Casimir bounds for Mn₃Fe₃ as a triangle with a dangling site on each vertex

Sites 1, 2, 3 are Mn³⁺ (s = 2); sites 4, 5, 6 are Fe³⁺ (s = 5/2). H = Σ J Sᵢ·Sⱼ over 6 bonds (model values, cm⁻¹):
J = 20 on 1–4, 2–5, 3–6
J = 12 on 1–2, 1–3, 2–3
Bound E₀, the lowest of its 27,000 energies, by splitting H into solvable pieces.

Bounds are rounded outwards (lower ones down, upper ones up). Gaps, the slack and its shares come from the printed numbers.

If H is a sum of pieces, E₀ is at least the sum of their lowest eigenvalues. S(A) sums the spins on the sites A, so S(A)² = Σ s(s+1) + 2Σ Sᵢ·Sⱼ. Two such spins of sizes a and b, coupled to c (written a ⊗ b → c), have S(A)·S(B) = [c(c+1) − a(a+1) − b(b+1)]/2. Images are under the 6 symmetries generated by (2 3)(5 6) and (1 2)(4 5).

Minimizing each bond, E₀ ≥ −3×12×2×(2 + 1) − 3×20×2×(5/2 + 1) = −636. That would need S₁·S(2,3,4) = −2×6 − 7 = −19, below its minimum −15.

A star is a site with some of its neighbours. A linear program shares the couplings among stars:
  6 S₁·S(2,4) ≥ −6×2×(9/2 + 1) = −66; likewise S₁·S(3,4), S₂·S(1,5), S₂·S(3,5), S₃·S(1,6) and S₃·S(2,6)
  8 S₁·S₄ ≥ −8×2×(5/2 + 1) = −56; likewise S₂·S₅ and S₃·S₆
Pairs in several pieces get their full J: 2×6 = 12 on 1–2; 8 + 2×6 = 20 on 1–4 (and pairs equivalent by symmetry). So E₀ ≥ −6×66 − 3×56 = −564. No weights do better: ⟨Sᵢ·Sⱼ⟩ = −4 on 1–2, 1–3, 2–3; −7 on 1–4, 2–5, 3–6 obeys all such inequalities at this energy. But it makes S(1,2,3)² = 18 + 2×(−3×4) = −6, below its minimum 0.

Adding triangles:
  6 S(1,2,3)² ≥ 0
  20 S₁·S₄ ≥ −20×2×(5/2 + 1) = −140; likewise S₂·S₅ and S₃·S₆
Subtract the squares' s(s+1) terms, 18×6 = 108. So E₀ ≥ −3×140 − 108 = −528.

S(A)², S(B)² and S(A)·S(B) commute, so mixed pieces are solvable too, bonded or not:
  (9/2) S₁·S(2,3,4) + (9/11) S(2,3,4)² is least at 2 ⊗ 11/2 → 7/2: (9/2)×(−13) + (9/11)×(143/4) = −117/4 [3 images]
  −(18/11) S₄·S(2,3) + (15/22) S(2,3)² is least at 5/2 ⊗ 3 → 11/2: −(18/11)×(15/2) + (15/22)×12 = −45/11 [3 images]
  (31/2) S₁·S₄ ≥ −(31/2)×2×(5/2 + 1) = −217/2; likewise S₂·S₅ and S₃·S₆
Pairs in several pieces get their full J: 2×9/2 + 18/11 + 15/11 = 12 on 1–2; 31/2 + 9/2 = 20 on 1–4; 18/11 − 18/11 = 0 on 1–5 (and pairs equivalent by symmetry). Subtract the squares' s(s+1) terms, 9×6 + (27/11)×(35/4) = 3321/44. So E₀ ≥ −3×117/4 − 3×45/11 − 3×217/2 − 3321/44 = −501.

Any state's mean energy bounds E₀ from above. A collinear state with 2, 3, 4 down frustrates 2–3 and gives −3×100 − 2×48 + 48 = −348. In a coupled state Sᵢ acts as gᵢS(A) (projection theorem), with g = 1 at first. Joining A to B adds the energy K times the product S(A)·S(B), where K = Σ J gᵢgⱼ over the bonds between them:
  Align S(1,5) to 9/2: g = 4/9 for s = 2 and 5/9 for s = 5/2.
  Align S(2,4) to 9/2: g = 4/9 for s = 2 and 5/9 for s = 5/2.
  S(1,5) with S(2,4), 9/2 ⊗ 9/2 → 0: product (0 − 24.75 − 24.75)/2 = −24.75, K = 12×(4/9)×(4/9) + 2×20×(4/9)×(5/9) = 992/81, energy −2728/9.
  S₃ with S₆, 2 ⊗ 5/2 → 1/2: product (0.75 − 6 − 8.75)/2 = −7, K = 20, energy −140.
So E₀ ≤ −2728/9 − 140 = −3988/9, with S = 1/2 carried by S(3,6).

method | certified E₀ | relative gap to −472.30
6 bonds | ≥ −636.00 | 35%
+ 12 stars | ≥ −564.00 | 19%
+ 1 triangle | ≥ −528.00 | 12%
9 pieces as above | ≥ −501.00 | 6.1%
SDP, ⟨O†O⟩ ≥ 0 for O linear in the spins (4 moments, <0.1 s) | ≥ −542.75 | 15%
SDP, O quadratic (30 moments, <0.1 s) | ≥ −478.61 | 1.3%
collinear | ≤ −348.00 | 26%
coupled | ≤ −443.11 | 6.2%
diagonalization (blocks ≤ 416, 0.1 s) | −472.31 to −472.30 | 0

Uncertified ⟨Sᵢ·Sⱼ⟩, averaged over images, in one of the degenerate ground states (coupled state in brackets): −1.92 (−1.63) on 1–2, −6.72 (−6.41) on 1–4. The last split's slack, −472.3 + 501 = 28.7, divides among its pieces by how far their means in that state (from unrounded correlations) exceed their minima:
piece | mean | minimum | share with images
15.5 S₁·S₄ | −104.2 | −108.5 | 45%
4.5 S₁·S(2,3,4) + (9/11) S(2,3,4)² | −26.35 | −29.25 | 30%
−(18/11) S₄·S(2,3) + (15/22) S(2,3)² | −1.74 | −45/11 | 25%

Diagonalization finds S = 1/2 for the ground state. It puts other total spins, led by 3/2, above −465.31, so at least 6.99 cm⁻¹ higher.